Band bottom of a rectangular array of quantum dots with plane group p2gg

A particle in the infinite continuum has H = −∇²/(4π²) + V. The cell is spanned by perpendicular vectors of lengths 1 and 1.25. With centres in fractional coordinates, V = −1.5 in squares of side 0.32 (parallel to the axes) centred at (0.2, 0.95), (0.3, 0.45), (0.7, 0.55) and (0.8, 0.05); and V = 0 elsewhere. Bound its least energy E₀.

Bounds are rounded outwards (lower ones down, upper ones up), and each term in a sum's upper bound is rounded up. Percentage widths come from the printed numbers.

The squares fill f = 4×0.32²/1.25 ≈ 0.32768 of the cell. So ⟨V⟩ ≈ −0.49152, its variance is σ² ≈ 0.4957, and −1.5 ≤ E₀ ≤ −0.491. Wave vectors are listed in the reciprocal basis, so exp(2πi G·r) is periodic for integers G = (h, j), and |G|² = h² + 0.64j². The ground state is periodic, and every wave but the constant has kinetic energy t = |G|² ≥ 0.64. Temple's bound fails, since 0.64 − 1.5 doesn't exceed ⟨V⟩. Capping all those t at 0.64 lowers H to 0.64 + V minus 0.64 times the projector on the constant. So E is a lower bound if 0.64 + V − E is positive, with harmonic mean at least 0.64. At E = −1.137 that mean is 1/(0.32768/0.277 + 0.67232/1.777) ≈ 0.6405.

The Fourier coefficients are V(G) = V f F S, where F is the product of sin x/x at x = π × side × each Cartesian component of G, and S is the mean of exp(−2πi G·r) over the centres. Let w sum |V(G)|² over a set of equivalent G, so that by Parseval the w total σ². Among the first shells, it vanishes for (0, 1), (1, 0) and (0, 3). Off the constant, H ≥ t − 1.5, so by the Schur complement any E below −0.86 with Σ w/(t − 1.5 − E) ≤ ⟨V⟩ − E is a lower bound. Try E = −0.861, with F and w calculated from unrounded values:

G | count | t | F | S | w | w/(t − 0.639) ≤
(1, 1) | 4 | 1.64 | 0.752 | 0.294 | 0.04723 | 0.0472
(0, 2) | 2 | 2.56 | 0.621 | 0.809 | 0.1221 | 0.0636
(1, 2) | 4 | 3.56 | 0.522 | 0.559 | 0.08222 | 0.0282
(2, 0) | 2 | 4 | 0.450 | −0.809 | 0.06405 | 0.0191
(2, 1) | 4 | 4.64 | 0.403 | 0.182 | 0.00518 | 0.0013

The remaining 0.175, or 35% of σ², has t ≥ 6.56 and adds at most 0.0296. The total, 0.1890, is under ⟨V⟩ − E ≥ 0.3694, so E₀ ≥ −0.861, which beats −1.137.

Now keep all waves below t = Λ, and write [g] for a function's matrix in them. Schur's bound subtracts ([V²] − [V]²)/(Λ − 1.5 − E) from [V]. Capping the kinetic energy at Λ replaces [V] by [1/(Λ + V − E)]⁻¹ − Λ + E, since a positive g is at least [1/g]⁻¹. Either way, E is a lower bound if t plus that matrix has no eigenvalue below E.

waves | Λ | Ritz (upper) | Schur | capped | width/(⟨V⟩ − E₀) | time
1 | 0.640 | −0.49 | −1.41 | −1.14 | 476% | 3 ms
9 | 2.56 | −0.51 | −0.79 | −0.73 | 161% | 4 ms
23 | 6.56 | −0.614 | −0.656 | −0.650 | 26% | 3 ms
71 | 18.6 | −0.6245 | −0.6332 | −0.6329 | 6.2% | 8 ms
199 | 51.6 | −0.6274 | −0.6291 | −0.6290 | 1.2% | 45 ms
603 | 153 | −0.62794 | −0.62823 | −0.62822 | 0.21% | 0.6 s

So −0.62822 ≤ E₀ ≤ −0.62794. The table's percentages take ⟨V⟩ − E₀ as 0.13642. From 71 waves on, the width falls about as Λ^−1.6. The Ritz state has kinetic energy 0.14, and 51% of its weight in the squares, which fill 33%.

Second-order perturbation theory has Σw/t ≈ 0.0288 + 0.0477 + 0.0231 + 0.0160 + 0.0011, plus at most 0.0267. Its energy, in [−0.635, −0.608], isn't placed on either side of E₀ by these bounds.

At other strengths:

V scaled by | ⟨V⟩ | capped, one wave | E₀ from 199 waves
−1 | 0.492 | 0.158 | [0.3827, 0.3839]
0.25 | −0.123 | −0.178 | [−0.1311, −0.1309]
1 | −0.492 | −1.137 | [−0.6290, −0.6274]
4 | −1.966 | −5.586 | [−3.844, −3.824]